4 repelling beads joined by 6 springs into a tetrahedron

Classical beads a to d move in a plane. Each of the springs ab, ac, ad, bc, bd, cd has the energy r²/2, and each of the 6 pairs of beads adds 1/r³, r being their distance. Springs can cross. Enclose the lowest energy E₀.

Bounds are rounded outwards (lower ones down, upper ones up), and energies in other dimensions up. Unless stated otherwise, gaps come from the printed bounds.

For any w > 0, 1/r³ ≥ m(w) − wr²/2 with m = (5/2)(w/3)^(3/5), and equality at w = 3/r⁵. Giving each pair a weight w leaves Σ m(w) plus a quadratic form in the positions, with the matrix Ω = L − L(w), where L is the springs' graph Laplacian and L(w) that of the weights. So Ω ⪰ 0 proves E₀ ≥ Σ m(w).

Equal weights. The degrees are 3, 3, 3, 3, and det(λ − L) = λ(λ − 4)³. Its lowest nonzero root, 4, must cover the eigenvalue 4w of L(w), so w = 1 and E₀ ≥ 7.75.

Free weights. E is convex in the Gram matrix of the beads, so its minimum in 3 dimensions is easy to find, and its unrounded distances give the best w, here rounded down.
pairs | D | r | w | m | r in 2D
ab ac ad bc bd cd | 1 | 1.246 | 1 | 1.2932 | 1.12–1.58
Ω has the diagonal 0, 0, 0, 0, and exact elimination finds Ω = 0. So E₀ ≥ 7.75. Weights of 14 digits (<0.01 s) give 7.75, and with the best of 150 descents in 2D,
7.75 ≤ E₀ ≤ 8.37.

Relative to the upper bound, the gap is 7.4% with equal weights and 7.4% with free weights. The relaxed optimum spans 3 dimensions (numerically), with Σx² = 0.776, 0.776, 0.776 along its principal axes. The trial has Σx² = 1.26, 1.26. Of the gap, from unrounded values, under 0.1% is the quadratic form Ω, and the tangents lose over 99.9%. The best energies found in 1D (12.54) and in 3D (7.76) obey the same bound.